The monomer–dimer gas on a three-dimensional net with coordination 3, 4, 5 and 6

The infinite net has sites A, B, C and D in each cell (r₁,r₂,r₃). The bonds are A–B, A–C, A–D(0,0,−1), B–C(0,−1,0), B–D, B–D(0,0,−1), C–C(1,0,0), C–D, D–D(1,0,0) and their translates, where a bare letter means cell 0. Dimers cover bonds, no two sharing a site, with activity z = 1. Bound the pressure p = lim (ln Z)/N per site.

Bounds are rounded outwards (lower ones down, upper ones up). Gaps and percentages come from the printed numbers.

By Heilmann–Lieb the matching polynomial's roots are real, with squares x ≤ 4(6 − 1) = 20. So p is the mean of g(x) = ½ ln(1 + x), whose derivatives alternate in sign. By Godsil, ⟨xᵏ⟩ counts closed walks of length 2k on the tree of self-avoiding paths.

From A, the paths of 1, 2, … steps number 3, 12, 48, 174, 606, and the closed walks of 2, 4, … steps 3, 3² + 3 + 4 + 5 = 21, 3³ + 2×3×12 + 3² + 4² + 5² + 48 = 197, then 2125 and 24769.
From B, the paths of 1, 2, … steps number 4, 16, 60, 210, 733, and the closed walks of 2, 4, … steps 4, 4² + 2 + 4 + 2×5 = 32, 4³ + 2×4×16 + 2² + 4² + 2×5² + 60 = 322, then 3622 and 43412.
From C, the paths of 1, 2, … steps number 5, 18, 66, 236, 838, and the closed walks of 2, 4, … steps 5, 5² + 2 + 3 + 2×4 + 5 = 43, 5³ + 2×5×18 + 2² + 3² + 2×4² + 5² + 66 = 441, then 4959 and 59035.
From D, the paths of 1, 2, … steps number 6, 22, 74, 260, 927, and the closed walks of 2, 4, … steps 6, 6² + 2 + 2×3 + 4 + 2×5 = 58, 6³ + 2×6×22 + 2² + 2×3² + 4² + 2×5² + 74 = 642, then 7608 and 94002.
With one ring of 3 bonds per cell, the mean first departs from that on the tree of all non-reversing paths at k = 3: 402 − 6×1/4 = 801/2.

For k = 0, 1, …, the moments mₖ = ⟨xᵏ⟩ begin 1, 9/2, 77/2, 801/2, 9157/2, 110609/2, 1384979/2, 8893172. The means of (20 − x)xᵏ begin 31/2, 103/2, 739/2, 6863/2, 72531/2, 827201/2.

A Gauss, Radau or Lobatto rule replaces the spectrum by a few weighted nodes with the same moments up to order K, fixing none, one or both ends of x's range as nodes. The others are the roots of a polynomial that is orthogonal under the weight which vanishes at those ends. The rule integrates a Hermite interpolant of g, whose remainder has one sign, so rules with a node at 0 give lower bounds and the others upper bounds.
K = 1: Lobatto gives (31/40) g(0) + (9/40) g(20), so p ≥ 0.342.
   Gauss gives g(9/2), so p ≤ 0.853.
K = 2: Radau gives (73/154) g(0) + (81/154) g(77/9), so p ≥ 0.593.
   Radau gives (961/1034) g(103/31) + (73/1034) g(20) ≈ 0.6803 + 0.1075, so p ≤ 0.788.
K = 3: Lobatto gives (615/1478) g(0) + 0.5597 g(739/103) + (32/1321) g(20) ≈ 0 + 0.5880 + 0.0369, so p ≥ 0.624.
   Gauss, from the roots of 73x² − 909x + 1280, gives 0.68731 g(1.6185) + 0.3127 g(10.83) ≈ 0.3308 + 0.3863, so p ≤ 0.718.
K = 4: Radau, from the roots of 5x² − 81x + 248, gives (19/62) g(0) + 0.4864 g((81 − √1601)/10) + 0.2071 g((81 + √1601)/10) ≈ 0 + 0.396 + 0.266, so p ≥ 0.662.
   Radau, from the roots of 3075x² − 34159x + 40192, gives 0.6351 g(1.338) + 0.3566 g(9.771) + 0.008286 g(20) ≈ 0.270 + 0.424 + 0.013, so p ≤ 0.707.
K = 5: Lobatto, from the roots of 20096x² − 299867x + 812455, gives 0.2816 g(0) + 0.47248 g(3.558) + 0.24315 g(11.36) + 0.0027968 g(20) ≈ 0 + 0.358 + 0.306 + 0.004, so p ≥ 0.668.
   Gauss, from the roots of 4864x³ − 97003x² + 467959x − 319232, gives 0.5029 g(0.8139) + 0.3493 g(6.272) + 0.1478 g(12.86) ≈ 0.150 + 0.347 + 0.194, so p ≤ 0.691.
K = 6: Radau, from the roots of 39904x³ − 946008x² + 6272359x − 10068907, gives 0.2267 g(0) + 0.4039 g(2.364) + 0.2588 g(7.997) + 0.1106 g(13.35) ≈ 0 + 0.245 + 0.284 + 0.147, so p ≥ 0.676.
   Radau, from the roots of 9150748x³ − 170947171x² + 752113883x − 449656584, gives 0.47135 g(0.7072) + 0.35236 g(5.627) + 0.17535 g(12.35) + 0.00094051 g(20) ≈ 0.1261 + 0.3332 + 0.2272 + 0.0014, so p ≤ 0.688.

Gaps are relative to the last row's midpoint, p ≈ 0.681, and some odd K are skipped.
K | p ≥ | p ≤ | gap/p
6 | 0.676 | 0.688 | 1.8%
7 | 0.6778 | 0.6839 | 0.90%
8 | 0.6799 | 0.6832 | 0.48%
10 | 0.68095 | 0.68191 | 0.14%
12 | 0.68123 | 0.68153 | 0.044%
13 | 0.68127 | 0.68144 | 0.025%
These rules and 13 exact moments took 3 s. The Mayer series begins 9/4 − 77/8 + 267/4 − 9157/16 ≈ −512.9, with growing terms. Over a range of z, K = 8 gives:
z | p ≥ | p ≤
1/4 | 0.317131 | 0.317171
1/2 | 0.47929 | 0.47979
1 | 0.6799 | 0.6832
2 | 0.911 | 0.925
4 | 1.166 | 1.200
10 | 1.521 | 1.603

The covered share of the sites is ρ = ⟨zx/(1 + zx)⟩. Its derivatives in x alternate too, and the rules without the top node are Padé approximants. These are the first few.
ρ ≤ 9z/(2 + 9z) ≤ 0.8182
ρ ≥ 81z/(18 + 154z) ≥ 0.4709
ρ ≤ (657z + 2560z²)/(146 + 1818z + 2560z²) ≤ 0.7111
ρ ≥ (45z + 344z²)/(10 + 162z + 496z²) ≥ 0.5823
ρ ≤ (43776z + 498499z² + 638464z³)/(9728 + 194006z + 935918z² + 638464z³) ≤ 0.6641
K = 13 gives 0.6343 ≤ ρ ≤ 0.6356. The Bethe approximation, which ignores rings, gives p ≈ 0.6830, and that lies 0.23% of p above the upper bound.